Saturation field of competing exchange on a bond-depleted square lattice, J = (1, −1, 1, 0.6)

Spins 1/2 sit on an infinite square lattice with 1/6 of its bonds removed. Its 2D cell has six sites (A1, A2, B1 to B4), and A2(1,0) is A2 shifted by (1,0) cells. Each cell's ten bonds form four symmetry classes:
class 1, J₁ = 1: A1–A2, A1–A2(1,0) (making chains)
class 2, J₂ = −1: B1–B2, B3–B4 (making dimers)
class 3, J₃ = 1: B1–B3, B2–B4 (making dimers)
class 4, J₄ = 0.6: A1–B2, A1–B3(1,1), A2–B1, A2–B4(0,1) (making three-site paths)
H = Σ J Sᵢ·Sⱼ − h Σ Sᶻᵢ counts each bond once, with ħ = 1. Bound h*, the least h at which the fully polarized state is a ground state.

Bounds are rounded outwards (lower ones down, upper ones up). Gaps come from the printed bounds.

Let p₁, p₂, p₃, p₄ average the singlet projector Π = 1/4 − S·S by class, and n average ν = 1/2 − Sᶻ. A cell's energy exceeds the polarized state's by −2p₁ + 2p₂ − 2p₃ − 2.4 p₄ + 6hn. Since 0 ≤ Πᵢⱼ ≤ νᵢ + νⱼ, and the antiferromagnetic couplings sum to 3.2 at A1 and 1.6 at B1, h* ≤ 3.2.

Give a magnon, or one flipped spin, the amplitudes u = 8, −8, 1, −1, −1, 1 on A1, A2, B1, B2, B3, B4 in every cell. A bond's Π is then (Δu)²/2, and by class Σ(Δu)² is 2 × 16² = 512, 2 × 2² = 8, 2 × 2² = 8 and 4 × 9² = 324. So h* ≥ (512 − 8 + 8 + 0.6 × 324)/(2 × 132) = 883/330 > 2.675.

A search for compact bound states of two, three or four magnons found none that beats one magnon.

Spread the coefficients of −2p₁ + 2p₂ − 2p₃ − 2.4 p₄ + 6hn over a cluster to make an operator W, perhaps with added terms whose weights cancel over equivalent places. If W ≥ 0, then summing its symmetry copies shows that no state lies below the polarized one, so h* ≤ h. Here is one of 12 clusters tried with tuned weights, the best trade-off of bound and simplicity in its size range:
I, a square with two of its six neighbours: A1, A2, B1, B2, B3, B4
The table has the best h at which a search by Newton's method certified each, to 0.001, with the number of free weights in brackets.
cluster | sites | equal weights | tuned weights | added pair terms | added three-site terms | gap relative to 2.675 | seconds
I | 6 | 2.741 | 2.676 (2) | 2.676 (4) | 2.676 (8) | 0.037% | 0.4

At h = 2.68, number the sites of I from 1 to 6 and share out these weights evenly:
Π, class 1, total −2: −2 over 1–2
Π, class 2, total 2: 3.1 over 3–4; −1.1 over 5–6
Π, class 3, total −2: −2 over 3–5, 4–6
Π, class 4, total −2.4: −2.4 over 1–4, 2–3
ν, A sites, total 5.36: 5.36 over 1, 2
ν, B sites, total 10.72: 6.42 over 3, 4; 4.3 over 5, 6
With 1 to 6 flipped spins, W's lowest levels are 0.0042, 0.51, 3.0, 6.7, 11, 16. Interval Cholesky factorization proves W ≥ 0.0041 outside the polarized state, where it vanishes, so h* ≤ 2.68. The table's 2.676 comes from a separate certificate at that h, with the weights tuned to seven decimals.

The best upper bound is the table's entry for I with tuned weights, whose certificate isn't printed. So 2.675 ≤ h* ≤ 2.676. The two sides are only 0.001 apart.